A moment hierarchy for spins 5/2 on an elongated hexagonal pyramid

All 13 sites have spin s = 5/2. H = Σ J Sᵢ·Sⱼ over 24 bonds:
J = 1 on the path 1–2–…–6, the path 7–8–…–12, 1–6, 1–7, 1–13, 2–8, 2–13, 3–9, 3–13, 4–10, 4–13, 5–11, 5–13, 6–12, 6–13, 7–12
It has 1.3×10¹⁰ states and 12 site symmetries. Enclose its ground-state energy E₀.

Bounds, including those in the coupled state's steps, are rounded outwards (lower ones down, upper ones up). Gaps and percentages come from the printed bounds.

Luttinger–Tisza. As a matrix, J + diag(μ) ⪰ 0 for μ = 3.03 on {1…6}, 2.98 on {7…12} and 1.25 on {13}. Then H + ½Σ μSᵢ² is a sum of squares, and E₀ ≥ −½Σ μ s(s+1) = −½(6×3.03×8.75 + 6×2.98×8.75 + 1.25×8.75) ≥ −163.24. With s² instead, unentangled states have ⟨H⟩ ≥ −116.60.

Or split H into solvable pieces and their symmetry images, and add up the minima. S(A) sums the spins on the sites A:
  0.25 S₁·S(2,6,7) ≥ −0.25×(5/2)×(15/2 + 1) = −5.3125; likewise S₂·S(1,3,8), S₃·S(2,4,9), S₄·S(3,5,10), S₅·S(4,6,11) and S₆·S(1,5,12)
  0.5 S₇·S(1,8,12) ≥ −0.5×(5/2)×(15/2 + 1) = −10.625 [6 images]
  0.25 S(1,2,13)² ≥ 0.25×(1/2)×(3/2) = 0.1875; likewise S(1,6,13)², S(2,3,13)², S(3,4,13)², S(4,5,13)² and S(5,6,13)²
  0.25 S₁·S₇ ≥ −0.25×(5/2)×(5/2 + 1) = −2.1875; likewise S₂·S₈, S₃·S₉, S₄·S₁₀, S₅·S₁₁ and S₆·S₁₂
Pairs in several pieces get their full J: 0.5 + 2×0.25 = 1 on 1–2, 1–7; 2×0.5 = 1 on 1–13, 7–8 (and pairs equivalent by symmetry). Subtract the squares' s(s+1) terms, 4.5×8.75 = 39.375. So E₀ ≥ −6×5.3125 − 6×10.625 + 6×0.1875 − 6×2.1875 − 39.375 = −147. Luttinger–Tisza's optimum would make 0.5 S₇·S(1,8,12) ≈ −13.0, below its minimum.

From above, couple spins of sizes a and b to c (a ⊗ b → c), step by step. In a coupled state Sᵢ acts as gᵢS(A) (projection theorem), with g = 1 at first. Joining A to B adds the energy K times the product S(A)·S(B), where K = Σ J gᵢgⱼ over the bonds between them:
  Align S(1,8,12) to 15/2: g = 1/3.
  Align S(2,4,6) to 15/2: g = 1/3.
  Align S(5,10) to 5: g = 1/2.
  S(2,4,6) with S₁₃, 15/2 ⊗ 5/2 → 7: product (56 − 63.75 − 8.75)/2 = −8.25, K = 3×1×(1/3) = 1, energy −8.25; g scales by (63.75 − 8.25)/56 = 111/112 and 1/112.
  S(1,8,12) with S₇, 15/2 ⊗ 5/2 → 5: product (30 − 63.75 − 8.75)/2 = −21.25, K = 3×1×(1/3) = 1, energy −21.25; g scales by (63.75 − 21.25)/30 = 17/12 and −5/12.
  S(1,7,8,12) with S(5,10), 5 ⊗ 5 → 10: product (110 − 30 − 30)/2 = 25, K = 0, energy 0; g scales by 1/2 and 1/2.
  S(1,5,7,8,10,12) with S₁₁, 10 ⊗ 5/2 → 15/2: product (63.75 − 110 − 8.75)/2 = −27.5, K = 2×1×(1/4) + 1×(17/72) = 53/72, energy −2915/144; g scales by (110 − 27.5)/63.75 = 22/17 and −5/17.
  S(1,5,7,8,10,11,12) with S₃, 15/2 ⊗ 5/2 → 10: product (110 − 63.75 − 8.75)/2 = 18.75, K = 0, energy 0; g scales by (63.75 + 18.75)/110 = 3/4 and 1/4.
  S(1,3,5,7,8,10,11,12) with S₉, 10 ⊗ 5/2 → 15/2: product (63.75 − 110 − 8.75)/2 = −27.5, K = 1×(1/4) + 1×(11/48) + 1×(33/136) = 589/816, energy < −19.849; g scales by (110 − 27.5)/63.75 = 22/17 and −5/17.
  S(1,3,5,7…12) with S(2,4,6,13), 15/2 ⊗ 7 → 1/2: product (0.75 − 63.75 − 56)/2 = −59.5, K > 0.92520, energy < −55.049.
So E₀ ≤ −8.25 − 21.25 − 2915/144 − 19.849 − 55.049 < −124.64, with S = 1/2.

Matrix-product states of spin 1/2 keeping 10, 30, 100 and 300 multiplets (36 s) certify E₀ ≤ −127.65, −129.19, −129.46 and −129.48. From below, minimize ⟨H⟩ over moments that obey ⟨O†O⟩ ≥ 0 for O in a growing span of operators, and two commutator conditions that any ground state meets. Quadratics are Sᵢ·Sⱼ, Sᵢ×Sⱼ and the symmetric traceless tensors SᵢᵃSⱼᵇ (also with i = j). Gaps are relative to the best trial energy, −129.48:
  the identity and the 13 spins, which is Luttinger–Tisza with the best μ (12 moments, <0.1 s): E₀ ≥ −162.96, gap 26%
  + quadratics on the 24 bonds (122 moments, <0.1 s): E₀ ≥ −130.76, gap 0.99%
  + quadratics on 57 pairs within distance 2 (303 moments, 0.2 s): E₀ ≥ −130.29, gap 0.63%
  + quadratics on all 78 pairs (322 moments, 0.4 s): E₀ ≥ −130.15, gap 0.52%
  + ⟨[H, Sᵢ·Sⱼ×Sₖ]⟩ = 0 (322 moments, 0.3 s): E₀ ≥ −130.14, gap 0.51%
  + ⟨[O†, [H, O]]⟩ ≥ 0 (322 moments, 1 s): E₀ ≥ −130.05, gap 0.44%
  + Sᵢ(Sⱼ·Sₖ) and Sᵢ·Sⱼ×Sₖ on connected sites (1966 moments, 6 s): E₀ ≥ −129.79, gap 0.24%
So −9.984 ≤ E₀/13 ≤ −9.960. Entanglement gains at least −116.6 + 129.48 = 12.88, and the enclosure's width, 0.31, is 2.4% of that.

The quadratics gain 32.81 in reaching −130.15. That bound falls to −132.90 (8% of the gain lost) without Sᵢ·Sⱼ, falls to −152.89 (69% of the gain lost) without Sᵢ×Sⱼ and barely changes without the tensors.

Uncertified mean ⟨Sᵢ·Sⱼ⟩ in the last relaxation (trial state in brackets), for 57 of the 78 pairs:
  distance 1: −6.15 (−6.25) on 6 pairs like 1–2, −6.85 (−6.88) on 6 pairs like 1–7, −1.76 (−1.61) on 6 pairs like 1–13, −6.87 (−6.84) on 6 pairs like 7–8
  distance 2: 5.86 (5.86) on 6 pairs like 1–3, −5.16 (−5.25) on 3 pairs like 1–4, 5.83 (5.84) on 12 pairs like 1–8
  distance 3: −5.75 (−5.78) on 12 pairs like 1–9
The pieces' gap of 14% arises as the trial state's unrounded correlations give 0.25 S₁·S(2,6,7) ≈ −4.85 against −5.3125, 0.5 S₇·S(1,8,12) ≈ −10.28 against −10.625, 0.25 S(1,2,13)² ≈ 1.8 against 0.1875 and 0.25 S₁·S₇ ≈ −1.72 against −2.1875.

With ⟨H⟩ at most the trial energy, quadratics and commutators certify that in any ground state ⟨Sᵢ·Sⱼ⟩, averaged over the 6 pairs like 1–13, is in [−2.09, −1.36], out of [−8.75, 6.25]. Likewise S(S+1) ≤ 2.4, so the total spin is 1/2.